Gap of a frustration-free condensate with 4 modes

N bosons with annihilators a, b, c, d have the Hamiltonian H/N, where H = 3B₁†B₁ + 2B₂†B₂ + 2B₃†B₃ and
B₁ = ac − b²
B₂ = ad − 2bc
B₃ = bd − 2c²
Bound the least nonzero level Δ as N → ∞.

All bounds are rounded outwards (lower ones down, upper ones up). The percentage width comes from the printed bounds.

H is a sum of positive terms hᵢⱼ, one for each pair of particles. On monomials in the creation operators it acts by differentiation, and is an integer matrix. It conserves n(b) + 2n(c) + 3n(d). Two particles: H = [[3,−6], [−3,6]] on ac,b²; H = [[2,−4], [−4,8]] on ad,bc; H = [[2,−8], [−4,16]] on bd,c²; and H = 0 on any other pair. So a pair term has norm 18.

Upper bounds. A condensate φ on which every B vanishes has zero energy. Move one boson to an eigenvector of the weighted sum of ∇B∇Bᵀ/|φ|². That state is an eigenstate of H/N up to an error of order 1/√N, so each nonzero eigenvalue x is at least Δ. A search for condensates with low x gave these examples. By amplitudes a:b:c:d,
1:0:0:0 has [[0,0,0,0], [0,0,0,0], [0,0,3,0], [0,0,0,2]], x²(x − 2)(x − 3) = 0, so Δ ≤ 2.
0:0:0:1 has [[2,0,0,0], [0,2,0,0], [0,0,0,0], [0,0,0,0]], x²(x − 2)² = 0, so Δ ≤ 2.
32:8:2:1 has [[14,−104,160,64], [−104,802,−1424,−240], [160,−1424,3712,−1152], [64,−240,−1152,2176]]/1093, x²(1194649x² − 7327472x + 9440156) = 0, so Δ ≤ 1.841.
1:1:1:2 has [[11,−14,−5,4], [−14,28,−14,0], [−5,−14,43,−12], [4,0,−12,4]]/7, x²(7x² − 86x + 248) = 0, so Δ ≤ (43 − √113)/7 ≤ 4.625.
1:2:4:16 has [[560,−304,−116,32], [−304,688,−460,48], [−116,−460,547,−72], [32,48,−72,10]]/277, x²(76729x² − 499985x + 759902) = 0, so Δ ≤ 2.415.

Lower bounds. H² sums products of pair terms that coincide (≥ 0), share one particle (T) or are disjoint (R ≥ 0). If T + tR ≥ κH for n particles and some fixed t, averaging over the n-subsets of N particles gives T + tR(n − 3)/(N − 3) ≥ κH(N − 2)/(n − 2). For large N the left side is at most H², so Δ ≥ κ/(n − 2). For n = 3, κ is the least generalized eigenvalue away from the zero mode. On the classes of connected states on which H acts:
a²c,ab²: H = [[6,−6], [−6,6]], T = [[18,−18], [−18,18]], κ = 3
a²d,abc,b³: H = [[4,−4,0], [−8,11,−18], [0,−3,18]], T = [[8,−20,72], [−40,100,−360], [24,−60,216]], κ(κ − 14) = 0, κ = 0
abd,ac²,b²c: H = [[4,−8,−8], [−4,22,−6], [−4,−6,22]], T = [[24,−16,−80], [−8,210,−178], [−40,−178,338]], 7κ² − 155κ + 614 = 0, κ = 5.167
acd,b²d,bc²: H = [[5,−6,−8], [−3,10,−8], [−4,−8,32]], T = [[28,28,−168], [14,56,−168], [−84,−168,672]], (4κ − 7)(κ − 21) = 0, κ = 7/4
ad²,bcd,c³: H = [[4,−4,0], [−8,10,−24], [0,−4,48]], T = [[8,−16,96], [−32,112,−960], [32,−160,1536]], κ² − 34κ + 48 = 0, κ = 17 − √241
bd²,c²d: H = [[4,−8], [−8,16]], T = [[8,−16], [−16,32]], κ = 2
That proves nothing.
For n = 4, t = 1, κ is the least generalized eigenvalue away from the zero mode. On the classes of connected states on which H acts:
a³c,a²b²: H = [[9,−6], [−9,6]], T + R = [[54,−36], [−54,36]], κ = 6
a³d,a²bc,ab³: H = [[6,−4,0], [−12,14,−18], [0,−6,18]], T + R = [[24,−40,72], [−120,218,−414], [72,−138,270]], κ² − 19κ + 12 = 0, κ = (19 − √313)/2
a²bd,a²c²,ab²c,b⁴: H = [[6,−8,−8,0], [−4,28,−6,0], [−8,−12,25,−36], [0,0,−3,36]], T + R = [[56,−32,−120,288], [−16,492,−232,216], [−120,−464,628,−1872], [24,36,−156,1080]], 17κ³ − 1043κ² + 18248κ − 86928 = 0, κ = 7.797
a²cd,ab²d,abc²,b³c: H = [[10,−6,−8,0], [−6,12,−8,−12], [−8,−8,38,−18], [0,−4,−6,42]], T + R = [[106,−14,−256,216], [−14,146,−136,−384], [−256,−136,1178,−1182], [72,−128,−394,1518]], 127κ³ − 8740κ² + 161921κ − 687020 = 0, κ = 6.038
a²d²,abcd,ac³,b³d,b²c²: H = [[8,−4,0,0,0], [−16,15,−24,−18,−16], [0,−4,57,0,−6], [0,−3,0,24,−8], [0,−4,−9,−12,54]], T + R = [[48,−52,96,72,64], [−208,340,−1152,−348,−656], [64,−192,2454,144,−548], [48,−58,144,456,−432], [64,−164,−822,−648,2468]], κ = 2.870
abd²,ac²d,b²cd,bc³: H = [[8,−8,−8,0], [−8,24,−6,−12], [−8,−6,26,−24], [0,−4,−8,72]], T + R = [[80,−64,−144,288], [−64,362,−86,−888], [−144,−86,682,−1848], [96,−296,−616,4320]], 23κ³ − 2041κ² + 42574κ − 227312 = 0, κ = 8.405
acd²,b²d²,bc²d,c⁴: H = [[7,−6,−8,0], [−3,14,−8,0], [−8,−16,34,−48], [0,0,−4,96]], T + R = [[64,56,−200,384], [28,144,−216,384], [−200,−432,1056,−5376], [32,64,−448,7680]], 5κ³ − 540κ² + 11358κ − 36960 = 0, κ = 3.979
ad³,bcd²,c³d: H = [[6,−4,0], [−12,12,−24], [0,−8,48]], T + R = [[24,−32,96], [−96,232,−1008], [96,−336,1632]], κ² − 38κ + 104 = 0, κ = 19 − √257
bd³,c²d²: H = [[6,−8], [−12,16]], T + R = [[24,−32], [−48,64]], κ = 4
So Δ ≥ 0.327.

Lower bounds on Δ as n grows. Knabe's version uses only the n-particle gap ε and the pair term's norm, and the other columns are κ/(n − 2):
n | largest matrix | gap ε of H ≥ | Knabe (ε − 18)/(n − 2) | t = 0 | t = 1 | t = 100 | seconds
3 | 3 | 9.847 | none | none | none | none | 0.02
4 | 5 | 10.45 | none | 0.327 | 0.327 | 0.327 | 0.07
5 | 6 | 11.38 | none | 0.535 | 0.535 | 0.535 | 0.08
7 | 10 | 13.76 | none | 4/5 | 4/5 | 4/5 | 0.1
10 | 18 | 18 | none | 1.03 | 1.03 | 1.03 | 0.2
15 | 36 | 25.95 | 0.611 | 1.24 | 1.24 | 1.24 | 0.4
25 | 91 | 43.35 | 1.10 | 1.45 | 1.45 | 1.45 | 1

So 1.45 ≤ Δ ≤ 1.841, a width of 21% of the upper bound. A worst state (uncertified) at n = 25, t = 100 has mean composition 95:1:<1:4%, against 94:6:<1:<1% for the best condensate above.